Relaxation rate of a kinetically constrained spin chain

In equilibrium the sites of an infinite chain independently hold 0 or 1, with probabilities 1/2 and 1/2. Site i is redrawn at rate 1 in the surroundings 0·1 and at rate 3 in the surroundings 1·0, 1·1 (the dot is site i), and is frozen otherwise. Bound the generator's gap Δ.

All bounds are rounded outwards (lower ones down, upper ones up). The percentage width comes from the printed bounds.

Minus the generator is H = Σhᵢ, where hᵢ = g(1 − average over site i), and the rate g depends on the context, which is written with a dot for that site. A site with 1 on its right is always mobile, so that string can spread to free any site, and only constants are invariant.

On 2 free sites (in parentheses) between fixed ones, the nonzero blocks of H are
0(00,01,10,11)1: [[1,−1,0,0], [−1,2,0,−1], [0,0,3,−3], [0,−1,−3,4]]/2, characteristic polynomial x(2x³ − 10x² + 12x − 3), eigenvalues 0, 0.340, 1.32, 3.34
0(01,10,11)0: [[1,0,−1], [0,3,−3], [−1,−3,4]]/2, characteristic polynomial x(4x² − 16x + 9), eigenvalues 0, (4 − √7)/2, (4 + √7)/2
1(00,01,10,11)0: [[3,0,−3,0], [0,3,0,−3], [−3,0,6,−3], [0,−3,−3,6]]/2, characteristic polynomial x(x − 3)(2x² − 12x + 9), eigenvalues 0, (6 − 3√2)/2, 3, (6 + 3√2)/2
1(00,01,10,11)1: [[4,−1,−3,0], [−1,4,0,−3], [−3,0,6,−3], [0,−3,−3,6]]/2, characteristic polynomial x(x − 3)(x² − 7x + 9), eigenvalues 0, (7 − √13)/2, 3, (7 + √13)/2

On 3 free sites, the slowest blocks of H are
0(000,001,010,011,100,101,110,111)1: [[1,−1,0,0,0,0,0,0], [−1,2,0,−1,0,0,0,0], [0,0,4,−3,0,0,−1,0], [0,−1,−3,5,0,0,0,−1], [0,0,0,0,4,−1,−3,0], [0,0,0,0,−1,4,0,−3], [0,0,−1,0,−3,0,7,−3], [0,0,0,−1,0,−3,−3,7]]/2, characteristic polynomial x(16x⁷ − 272x⁶ + 1796x⁵ − 5896x⁴ + 10196x³ − 9038x² + 3594x − 423), eigenvalues 0, 0.193, 0.770, 1.38, 1.78, …
0(001,010,011,100,101,110,111)0: [[1,0,−1,0,0,0,0], [0,4,−3,0,0,−1,0], [−1,−3,5,0,0,0,−1], [0,0,0,3,0,−3,0], [0,0,0,0,3,0,−3], [0,−1,0,−3,0,7,−3], [0,0,−1,0,−3,−3,7]]/2, characteristic polynomial x(x − 1)(8x⁵ − 112x⁴ + 552x³ − 1134x² + 864x − 189), eigenvalues 0, 0.364, 0.927, 1, 3.32, …

Upper bounds. A test function Σₓe^(ikx)uₓ gives Δ ≤ f/S, its Dirichlet form over its variance, per site. Below, [w] is 1 where the string w occurs and 0 elsewhere. For u = [000000] at k = 0, f sums probability × rate × |change|² over one direction of each move that contributes: 00000(1→0)1 1/128 × 1/2 × 1; 1(1→0)00000 1/128 × 3/2 × 1. S is the Fourier sum of the covariances at all distances. The best few distinct bounds from each length of string, with k the best multiple of π/2 or π/3 for each u:
u | mean | covariance at distance 0, 1, … | k | S | f | Δ ≤
[0] | 1/2 | 1/4 | 0 | 1/4 | 7/16 | 7/4
[00] | 1/4 | 3/16, 1/16 | 0 | 5/16 | 1/4 | 4/5
[01] | 1/4 | 3/16, −1/16 | π | 5/16 | 7/16 | 7/5
[000] | 1/8 | 7/64, 3/64, 1/64 | 0 | 15/64 | 1/8 | 8/15
[001] | 1/8 | 7/64, −1/64, −1/64 | π/2 | 9/64 | 3/16 | 4/3
[0000] | 1/16 | 15/256, 7/256, 3/256, 1/256 | 0 | 37/256 | 1/16 | 16/37
[00000] | 1/32 | 31/1024, 15/1024, 7/1024, 3/1024, … | 0 | 83/1024 | 1/32 | 32/83
[000000] | 1/64 | 63/4096, 31/4096, 15/4096, 7/4096, … | 0 | 177/4096 | 1/64 | 64/177
Optimizing u on 2, 3, 7, 9 sites (2, 4, 64, 256 parameters, 0.3 s) gives Δ ≤ 0.751, 0.459, 0.237, 0.208 at k = 0.

Lower bounds. Let εₘ be the least nonzero level of m consecutive terms with the worst fixed boundary. Terms more than 1 apart commute, so their products are ≥ 0, and ‖h‖ ≤ 3. Squaring the block and adding its translates, as Knabe did, then gives Δ ≥ (mεₘ − 3)/(m − 1), which no length below makes positive. More flexibly, a semidefinite program makes Σᵢⱼhᵢhⱼ/(m − |i − j|) − γΣhᵢ/m + Y⊗1 − 1⊗Y ≥ 0 on the block, where Y acts on the excited states of m − 1 terms, within each class of strings that they connect. Over all translates Y cancels and only distant products are missing, so H² ≥ γH and Δ ≥ γ.
m | largest matrix | εₘ ≥ | that boundary | unknowns in Y | γ | seconds
2 | 4 | 0.3395 | 0…1 | 3 | fails (≈ −0.79) | 0.01
3 | 8 | 0.1933 | 0…1 | 21 | fails (≈ −0.0015) | 0.01
4 | 16 | 0.1355 | 0…1 | 105 | 0.0399 | 0.03
5 | 32 | 0.1062 | 0…1 | 465 | 0.0399 | 0.07
6 | 64 | 0.0890 | 0…1 | 1953 | 0.0399 | 1
7 | 128 | 0.0780 | 0…1 | 8001 | 0.0399 | 57
8 | 256 | 0.0704 | 0…1 | – | not run | 0.1

What mattered at m = 6. Each version of that inequality is limited by a worst block state (uncertified), whose products at distance 0, 1, … add up to about the best γ, in units of its energy. With Y = 0 it has 9, 23, 26, 23, 15, 4% of its energy on successive terms, whereas Y forces equal shares.
version | % of its energy in the leading contexts | products by distance | γ
Y = 0 | 1·0: 88, 1·1: 9, 0·1: 3 | 2.932, −3.466, 0.280, 0.014, 0.002, 0.0001 | none
no products beyond distance 1 | 1·0: 78, 1·1: 14, 0·1: 8 | 2.851, −3.141 | none
full | 0·1: 94, 1·1: 3, 1·0: 3 | 1.1223, −1.1304, 0.0474, 0.0006, ≈0, ≈0 | 0.0399

So 0.0399 ≤ Δ ≤ 0.208, a width of 81% of the upper bound.